Checking a proposed bound for the Ising model in a tilted field on an open chain of four sites

Each site has a spin ½ with Pauli matrices X, Y, Z, and a string is a product of these. A bound on the lowest eigenvalue E₀ is claimed by adding the numbered lines. Is the proof sound, and is the claim true?
  (a) H = −4Z₁Z₂ − Z₂Z₃ − 4Z₃Z₄ − X₁ − X₂ − X₃ − X₄ − Z₁ − 2Z₂ − 2Z₃ − Z₄
    (1) −X₁ − 4Z₁Z₂ ≥ −√17, as these anticommute
    (2) −Z₁ ≥ −1
    (3) −X₂ − 2Z₂ ≥ −√5, as these anticommute
    (4) −X₃ − 2Z₃ ≥ −√5, as these anticommute
    (5) −Z₂Z₃ ≥ −1
    (6) −X₄ − 4Z₃Z₄ ≥ −4, as when one string is ±1 the rest have mean 0
    (7) −Z₄ ≥ −1
    Claim: E₀ ≥ −7 − 2√5 − √17
  (b) H = −Z₁Z₂ − Z₂Z₃ − Z₃Z₄ − 2X₁ − 2X₂ − 2X₃ − 2X₄ − Z₁ − Z₂ − Z₃ − Z₄
    (1) −2X₁ − Z₁ ≥ −√5, as these anticommute
    (2) −2X₂ − Z₂ ≥ −2, as when one string is ±1 the rest have mean 0
    (3) −Z₁Z₂ ≥ −1
    (4) −2X₃ − Z₃ ≥ −√5, as these anticommute
    (5) −Z₂Z₃ ≥ −1
    (6) −2X₄ − Z₄ ≥ −√5, as these anticommute
    (7) −Z₃Z₄ ≥ −1
    Claim: E₀ ≥ −5 − 3√5

Proved bounds are rounded outwards (lower ones down, upper ones up). Percentages come from the rounded numbers as printed.

(a) Line by line:
(1) (−X₁ − 4Z₁Z₂)² = 17, so the minimum is −√17.
(2) (−Z₁)² = 1, so the minimum is −1.
(3) (−X₂ − 2Z₂)² = 5, so the minimum is −√5.
(4) (−X₃ − 2Z₃)² = 5, so the minimum is −√5.
(5) (−Z₂Z₃)² = 1, so the minimum is −1.
(6) (−X₄ − 4Z₃Z₄)² = 17, so the minimum is −√17, not −4. It is reached where no one string is ±1.
(7) (−Z₄)² = 1, so the minimum is −1.
The left sides add up to H. With line (6) corrected, the argument proves only E₀ ≥ −√17 − 1 − √5 − √5 − 1 − √17 − 1 = −3 − 2√5 − 2√17 ≥ −15.7184, against the claimed −7 − 2√5 − √17 ≈ −15.5952.

For an upper bound, take these blocks side by side (unnormalized, with Z = 1 on ↑):
  7|↑⟩ + |↓⟩ on site 1, with ⟨X₁⟩ = 7/25, ⟨Z₁⟩ = 24/25
  |↑⟩ on site 2, with ⟨X₂⟩ = 0, ⟨Z₂⟩ = 1
  |↑⟩ on site 3, with ⟨X₃⟩ = 0, ⟨Z₃⟩ = 1
  7|↑⟩ + |↓⟩ on site 4, with ⟨X₄⟩ = 7/25, ⟨Z₄⟩ = 24/25
A term's mean is the product of its parts' means in the blocks. This gives ⟨H⟩ = −4·(24/25) − 1 − 4·(24/25) − 7/25 − 7/25 − 24/25 − 2 − 2 − 24/25 = −15.16. That does not contradict the claim.

On any set of mutually anticommuting strings P, Σ⟨P⟩² ≤ 1, because the operator Σ⟨P⟩P has the mean Σ⟨P⟩² and squares to that same number. These inequalities can be added with weights. The weighted sets
  2 × {X₁, Z₁}
  4 × {X₂, Z₂}
  6 × {Z₁Z₂, X₁}
  3 × {Z₁Z₂, X₂}
  4 × {X₃, Z₃}
  1 × {Z₂Z₃, X₂}
  1 × {Z₂Z₃, X₃}
  2 × {X₄, Z₄}
  3 × {Z₃Z₄, X₃}
  5 × {Z₃Z₄, X₄}
add up to 9⟨Z₁Z₂⟩² + 2⟨Z₂Z₃⟩² + 8⟨Z₃Z₄⟩² + 8⟨X₁⟩² + 8⟨X₂⟩² + 8⟨X₃⟩² + 7⟨X₄⟩² + 2⟨Z₁⟩² + 4⟨Z₂⟩² + 4⟨Z₃⟩² + 2⟨Z₄⟩² ≤ 31. By Cauchy–Schwarz, with each squared coupling divided by its coefficient in that sum,
  ⟨H⟩² ≤ 31·(16/9 + 1/2 + 16/8 + 1/8 + 1/8 + 1/8 + 1/7 + 1/2 + 4/4 + 4/4 + 1/2) = 121799/504,
so E₀ ≥ −15.5456. The claim is true, though its proof was not sound.

Hence −15.5456 ≤ E₀ ≤ −15.16, a gap of 2.5% of the trial energy's depth below the spectrum's mean (at 0). Numerically (uncertified) E₀ ≈ −15.3450, so the lower bound has 52% of the slack.

(b) Line by line:
(1) (−2X₁ − Z₁)² = 5, so the minimum is −√5.
(2) (−2X₂ − Z₂)² = 5, so the minimum is −√5, not −2. It is reached where no one string is ±1.
(3) (−Z₁Z₂)² = 1, so the minimum is −1.
(4) (−2X₃ − Z₃)² = 5, so the minimum is −√5.
(5) (−Z₂Z₃)² = 1, so the minimum is −1.
(6) (−2X₄ − Z₄)² = 5, so the minimum is −√5.
(7) (−Z₃Z₄)² = 1, so the minimum is −1.
The left sides add up to H. With line (2) corrected, the argument proves only E₀ ≥ −√5 − √5 − 1 − √5 − 1 − √5 − 1 = −3 − 4√5 ≥ −11.9443, against the claimed −5 − 3√5 ≈ −11.7082.

For an upper bound, take these blocks side by side:
  5|↑↑⟩ + 2|↑↓⟩ + 2|↓↑⟩ + |↓↓⟩ on sites 1 and 2, with ⟨X₁⟩ = ⟨Z₁⟩ = ⟨X₂⟩ = ⟨Z₂⟩ = 12/17, ⟨Z₁Z₂⟩ = 9/17
  5|↑↑⟩ + 2|↑↓⟩ + 2|↓↑⟩ + |↓↓⟩ on sites 3 and 4, with ⟨X₃⟩ = ⟨Z₃⟩ = ⟨X₄⟩ = ⟨Z₄⟩ = 12/17, ⟨Z₃Z₄⟩ = 9/17
This gives ⟨H⟩ = −9/17 − (12/17)·(12/17) − 9/17 − 2·(12/17) − 2·(12/17) − 2·(12/17) − 2·(12/17) − 12/17 − 12/17 − 12/17 − 12/17 = −2898/289 ≤ −10.0276. That does not contradict the claim.

The weighted sets
  4 × {X₁, Z₁}
  4 × {X₂, Z₂}
  3 × {Z₁Z₂, X₁}
  1 × {Z₁Z₂, X₂}
  4 × {X₃, Z₃}
  2 × {Z₂Z₃, X₂}
  2 × {Z₂Z₃, X₃}
  4 × {X₄, Z₄}
  1 × {Z₃Z₄, X₃}
  3 × {Z₃Z₄, X₄}
add up to 4⟨Z₁Z₂⟩² + 4⟨Z₂Z₃⟩² + 4⟨Z₃Z₄⟩² + 7⟨X₁⟩² + 7⟨X₂⟩² + 7⟨X₃⟩² + 7⟨X₄⟩² + 4⟨Z₁⟩² + 4⟨Z₂⟩² + 4⟨Z₃⟩² + 4⟨Z₄⟩² ≤ 28. By Cauchy–Schwarz,
  ⟨H⟩² ≤ 28·(1/4 + 1/4 + 1/4 + 4/7 + 4/7 + 4/7 + 4/7 + 1/4 + 1/4 + 1/4 + 1/4) = 113,
so E₀ ≥ −√113 ≥ −10.6302. The claim is true, though its proof was not sound.

Hence −10.6302 ≤ E₀ ≤ −10.0276, a gap of 6.0% of the trial energy's depth below the spectrum's mean (at 0). Numerically E₀ ≈ −10.0962, so the lower bound has 89% of the slack.